Temple and Lehmann bounds for a potential that changes its power in the s wave

In the continuum in three dimensions, H = −∇² + V(r) (ħ = 1, mass ½), with V(r) = 0.5(1 + r²)^(1/4). Bound the lowest level E with ℓ = 0, using N-term polynomials in r times r e^(−0.4r) or in r² times r e^(−0.07r²) as reduced radial functions. Errors are relative to the kinetic energy.

Bounds are rounded outwards (lower ones down, upper ones up), and Temple's parameter ρ is rounded down. Errors and the gap come from the printed numbers.

Temple's bound, E ≥ ⟨H⟩ − σ²/(ρ − ⟨H⟩) with σ² = ⟨H²⟩ − ⟨H⟩², follows from (H − E)(H − ρ) ≥ 0. It needs a ρ above ⟨H⟩ and no higher than the rest of this sector's spectrum. Interval arithmetic shows V ≥ 1.7007 − 0.00188416/sinh²(0.16r) − 1.06523904 sech²(0.16r). That Pöschl–Teller potential, a constant plus α²s(s − 1)/sinh²(αr) − α²b(b + 1) sech²(αr) with α = 0.16, s = 0.92 and b = 5.97, adds −α²(b − s − 2n)² to that constant for n nodes. It therefore has its second level at 1.7007 − (0.16·3.05)² ≈ 1.4626, so take ρ = 1.46. For reference, node counting gives 1.08634603 < E < 1.08634604, with a kinetic energy near 0.194. The tables give the N-term Ritz upper bound, that state's variance and Temple bound, and Lehmann's lower bound. Brackets give errors from the middle of the node count's interval.

For u = r e^(−0.4r), Hu/u = 0.8/r − 0.16 + 0.5(1 + r²)^(1/4). ⟨1/r⟩ = 2/5 = 0.4 and ⟨(1 + r²)^(1/4)⟩ ≈ 1.918572, so ⟨H⟩ ≈ 1.119286. The square is 0.64/r² − 0.256/r + 0.0256 + 0.25√(1 + r²) + 0.8(1 + r²)^(1/4)/r − 0.16(1 + r²)^(1/4), so ⟨H²⟩ ≈ 0.20480 − 0.10240 + 0.02560 + 0.98211 + 0.51389 − 0.30697 ≈ 1.31703 and σ² ≈ 0.06423. Temple subtracts 0.06423/0.3407 ≈ 0.1885.
With u normalized and ru added, the matrices of 1, H and H² are S ≈ [[1, 3.75], [3.75, 18.75]], H ≈ [[1.11929, 4.33121], [4.33121, 24.0817]] and G ≈ [[1.31703, 4.98486], [4.98486, 32.232]]. From the unrounded entries, Ritz's equation is λ² − 2.68465λ + 1.74826 ≈ 0. Lehmann's bound, the best Temple bound in the span, is the root below ρ of det(G − ρH − λ(H − ρS)), here λ² − 5.48151λ + 4.63918 ≈ 0.
N | Ritz | its σ² | its Temple bound | Lehmann
1 | 1.1193 (17%) | 0.0642 | 0.930 (81%) | 0.930 (81%)
2 | 1.111 (13%) | 0.1052 | 0.809 (143%) | 1.045 (21%)
3 | 1.099 (6.5%) | 0.0343 | 1.003 (43%) | 1.0819 (2.3%)
4 | 1.08865 (1.2%) | 0.00297 | 1.0806 (3.0%) | 1.0849 (0.75%)
6 | 1.08661 (0.14%) | 0.00363 | 1.0768 (4.9%) | 1.08536 (0.51%)
8 | 1.086396 (0.026%) | 0.000393 | 1.0853 (0.54%) | 1.08615 (0.10%)
At N = 8 (2.5 s), the Ritz state's innermost 1% of probability carries 78% of σ², and its outermost 1% carries 11%.

For u = r e^(−0.07r²), Hu/u = 0.42 − 0.0196r² + 0.5(1 + r²)^(1/4). ⟨r²⟩ = 75/7 ≈ 10.71429 and ⟨(1 + r²)^(1/4)⟩ ≈ 1.760366, so ⟨H⟩ ≈ 1.090183. The square is 0.1764 − 0.016464r² + 0.00038416r⁴ + 0.25√(1 + r²) + 0.42(1 + r²)^(1/4) − 0.0196r²(1 + r²)^(1/4), so ⟨H²⟩ ≈ 0.1764000 − 0.1764000 + 0.0735000 + 0.8021029 + 0.7393538 − 0.4232363 ≈ 1.191720 and σ² ≈ 0.003221. Temple subtracts 0.003221/0.3698 ≈ 0.008710.
Adding r²u gives S ≈ [[1, 10.7143], [10.7143, 191.327]], H ≈ [[1.09018, 11.5468], [11.5468, 240.179]] and G ≈ [[1.19172, 12.4482], [12.4482, 313.044]]. From the unrounded entries, Ritz's equation is λ² − 2.630678λ + 1.679188 ≈ 0. Lehmann's is λ² − 2.855265λ + 1.918474 ≈ 0.
N | Ritz | its σ² | its Temple bound | Lehmann
1 | 1.0902 (2.0%) | 0.00322 | 1.0814 (2.5%) | 1.0814 (2.5%)
2 | 1.08967 (1.7%) | 0.00325 | 1.0808 (2.9%) | 1.0817 (2.4%)
3 | 1.08655 (0.11%) | 0.000466 | 1.0853 (0.54%) | 1.08537 (0.50%)
4 | 1.086528 (0.094%) | 0.000403 | 1.08544 (0.47%) | 1.08554 (0.42%)
6 | 1.086373 (0.014%) | 0.0000988 | 1.08610 (0.13%) | 1.08612 (0.12%)
8 | 1.0863530 (0.0036%) | 0.0000350 | 1.086259 (0.045%) | 1.086262 (0.043%)
At N = 8 (2.2 s), the Ritz state's innermost 1% of probability carries 26% of σ², and its outermost 1% carries 10%. The node count's ρ = 1.483 would take Lehmann's bound to 1.086273 (0.038%).

With ρ = 1.46, the tables give at best 1.086262 ≤ E ≤ 1.0863530, a gap of 0.047%.